Bottom of the lowest band, from local energies, in a hexagonal lattice with plane group p6mm

A particle in the infinite continuum has H = −∇² + V, where

V = −0.2 C₁ − 0.1 C₂
C₁ = cos x + cos y + cos(x − y)
C₂ = cos 2x + cos 2y + cos(2x − 2y)

The coordinates are the phases bᵢ·r of the cell's reciprocal basis, so ∇² = ∂x² + ∂x∂y + ∂y², with energies in units of ħ²b₁²/2m. Reciprocal vectors G = (h, j) have integer entries, and |G|² = h² + hj + j². Bound the least energy E₀, which is measured from V's mean.

Bounds are rounded outwards (lower ones down, upper ones up). Percentages come from the printed numbers.

Term by term, V ≥ v = −(0.2×3 + 0.1×3) = −0.9. To improve on E₀ ≥ −0.9, write H = (∇ + ∇S)†·(∇ + ∇S) + ε, with S real and periodic. Here ε = V + ∇²S − |∇S|² is the local energy of exp(−S). The first term is nonnegative and annihilates exp(−S), so min ε ≤ E₀ ≤ max ε (Barta).

Build S from C₁ and C₂. Each symmetrized wave C below has −∇²C = tC, so its coefficient in ∇Cᵢ·∇Cⱼ is that in CᵢCⱼ times (tᵢ + tⱼ − t)/2.

wave | t | size at most
C₁ | 1 | 3
C₂ | 4 | 3
C₃ = cos(2x − y) + cos(x − 2y) + cos(x + y) | 3 | 3
C₄ = cos(3x − 2y) + cos(3x − y) + cos(2x − 3y) + cos(2x + y) + cos(x − 3y) + cos(x + 2y) | 7 | 6
C₅ = cos 3x + cos 3y + cos(3x − 3y) | 9 | 3
C₆ = cos(4x − 2y) + cos(2x − 4y) + cos(2x + 2y) | 12 | 3
C₇ = cos 4x + cos 4y + cos(4x − 4y) | 16 | 3

C₁² = 3/2 + C₁ + C₃ + (1/2) C₂, so |∇C₁|² = 3/2 + (1/2) C₁ − (1/2) C₃ − (1/2) C₂
C₁C₂ = (1/2) C₁ + C₃ + (1/2) C₄ + (1/2) C₅, so ∇C₁·∇C₂ = C₁ + C₃ − (1/2) C₄ − C₅
C₂² = 3/2 + C₂ + C₆ + (1/2) C₇, so |∇C₂|² = 6 + 2 C₂ − 2 C₆ − 2 C₇

For S = s₁C₁ + s₂C₂, ε has mean −1.5 s₁² − 6 s₂², and its terms include C₁ times −0.2 − s₁ − 0.5 s₁² − 2 s₁s₂ and C₂ times −0.1 − 4 s₂ + 0.5 s₁² − 2 s₂².

The coefficients −0.2 and −0.025 would make ∇²S cancel V. Tuned for a term-by-term estimate, S = −0.23 C₁ − 0.018 C₂ gives
ε = −0.081294 − 0.00473 C₁ − 0.002198 C₂ + 0.01817 C₃ + 0.00414 C₄ + 0.00828 C₅ + 0.000648 C₆ + 0.000648 C₇.
The waves add up to at most 0.12887 in size, so E₀ ≥ −0.2102.

At (0, π), ε ≈ −0.1140, and subdivision proves −0.1141 ≤ ε ≤ 0.007 everywhere.

Since min ε is concave in S, it can be maximized numerically, and then proved by subdivision. The listed waves join S in order of their terms' sizes in the last ε above. The shortfall is measured from the upper end of −0.0814130 ≤ E₀ ≤ −0.0814129, which Ritz's method and a Schur complement give in 523 fully symmetric functions (the ground state is positive, so it has that symmetry).

waves in S | rounded coefficients of C₁, C₂ | E₀ ≥ | relative shortfall | time
C₁ and C₂ | −0.22, −0.017 | −0.1114 | 37% | 26 ms
+ C₃, C₄ | −0.22, −0.018 | −0.0913 | 12% | 38 ms
+ C₅, C₆, C₇ | −0.23, −0.018 | −0.0829 | 1.8% | 0.2 s
+ 7 more from the previous row's ε | −0.23, −0.018 | −0.081437 | 0.030% | 0.4 s

The dual of the first row minimizes the energy over densities subject only to the uncertainty relation ⟨−∇²⟩ ≥ (1/4) ⟨C₁⟩²/⟨3/2 + (1/2) C₁ − (1/2) C₃ − (1/2) C₂⟩ and those for other mixtures of C₁ and C₂. These means are uncertified:

mean of | relaxed density | ground state
C₁ | 0.95 | 0.82
C₂ | 0.38 | 0.16
−∇² | 0.12 | 0.098

Second-order perturbation theory gives −0.2²×(3/2)/1 − 0.1²×(3/2)/4 ≈ −0.06375, which is provably too high, by about 22% of |E₀|.